Certified correlations of the spin-1 Heisenberg chain of linked isosceles triangles

Each cell n ∈ ℤ has spins aₙ, bₙ and cₙ of length 1 (ħ = 1), and

H = Σₙ [aₙ·bₙ + bₙ·cₙ + 0.5 aₙ·cₙ + 0.25 cₙ·aₙ₊₁].

Bound the mean of O = (aₙ·bₙ)², averaged over n, in every ground state, and then other correlations.

Bounds are rounded outwards (lower ones down, upper ones up). Widths come from the printed bounds.

The spectrum of O runs from 1 to 4. A matrix-product state of bond dimension χ = 48 has energy at most U = −2.8226 per cell. A ground state of H is a trial state for H + tΣₙO, so if that operator's energy is at least L(t), then t⟨O⟩ ≥ L(t) − U.

For t = 0.25, that operator is the sum of the translates of

K = a₁·b₁ + b₁·c₁ + 0.5 a₁·c₁ + 0.25 c₁·a₂ + 0.25 (a₁·b₁)².

The lowest sectors of K begin at −2.259 for total spin 0, −2.436 for 1 and −1.860 for 2. So ⟨O⟩ ≥ (−2.436 + 2.8226)/0.25 ≥ 1.546.

For t = −0.25, take

K = 0.8 a₁·b₁ + 0.2 a₂·b₂ + b₁·c₁ + 0.5 a₁·c₁ + 0.25 c₁·a₂ − 0.2 (a₁·b₁)² − 0.05 (a₂·b₂)².

The lowest sectors of K begin at −3.332 for total spin 0, −3.5402 for 1 and −3.050 for 2. So ⟨O⟩ ≤ (−3.541 + 2.8226)/(−0.25) ≤ 2.874.

Averaged over translations, any state's density matrix on the consecutive sites a₁, b₁, c₁, a₂, b₂, c₂, a₃ (written a₁…a₃) has equal marginals on its first and last four spins. Minimizing the energy over all such matrices, at round values of t picked with hindsight from the optimization below, gives:

t | L(t) | ⟨O⟩
−0.1 | −3.0791 | ≤ 2.565
−0.05 | −2.9475 | ≤ 2.498
−0.02 | −2.87335 | ≤ 2.538
0.02 | −2.78045 | ≥ 2.107
0.05 | −2.7152 | ≥ 2.148
0.1 | −2.6141 | ≥ 2.085

With t optimized for each side (in places only coarsely), and shown rounded, the interval closes as follows. Each row rests on separate certificates, which are not printed. Widths are fractions of the operator's spectral range.

best cluster tried of each length, by L(0) | L(0) | best t found (lower, upper) | ⟨O⟩ | width | time
a₁…a₂ | −2.897 | 0.08004, −0.2784 | 1.960 to 3.632 | 56% | 0.2 s
a₁…b₂ | −2.838 | 0.0798, −0.0883 | 1.960 to 2.714 | 25% | 0.09 s
a₁…c₂ | −2.836 | 0.0747, −0.0848 | 2.038 to 2.710 | 22% | 0.2 s
a₁…a₃ | −2.8261 | 0.041, −0.0405 | 2.152 to 2.494 | 11% | 2 s

Without any U, a₁…a₃ allows 1 to 4; with U = −1.74999 (χ = 1), 1 to 4; with U = −2.777 (χ = 2), 1.698 to 2.950; with U = −2.797 (χ = 4), 1.838 to 2.811.

The same method bounds other means. The last two columns, from the density matrix that gives L(0) and from the trial state, are uncertified.

operator | spectral range | proved on a₁…a₃ | width | at L(0) | trial state
aₙ·bₙ | 3 | −1.472 to −1.349 | 4.1% | −1.411 | −1.396
aₙ·cₙ | 3 | 0.518 to 0.764 | 8.2% | 0.648 | 0.603
cₙ·aₙ₊₁ | 3 | −1.387 to −1.298 | 3.0% | −1.344 | −1.329
(aₙ·bₙ)² | 3 | 2.152 to 2.494 | 11% | 2.322 | 2.269
(cₙ·aₙ₊₁)² | 3 | 2.049 to 2.271 | 7.4% | 2.162 | 2.102
bₙ·aₙ₊₁ | 3 | 0.531 to 0.695 | 5.5% | 0.618 | 0.579
aₙ·aₙ₊₁ | 3 | −0.576 to −0.240 | 11% | −0.415 | −0.325
bₙ·bₙ₊₁ | 3 | −0.491 to −0.251 | 8.0% | −0.388 | −0.295
aₙ·bₙ₊₁ | 3 | 0.099 to 0.447 | 12% | 0.340 | 0.168

These averages over n have consequences. The spins aₙ and bₙ are entangled for at least some n, as −1.349 < −1, the limit for separable states. The term 0.5 aₙ·cₙ has a positive mean energy, at least 0.259. The spins cₙ and aₙ₊₁ are entangled for at least some n, as −1.298 < −1.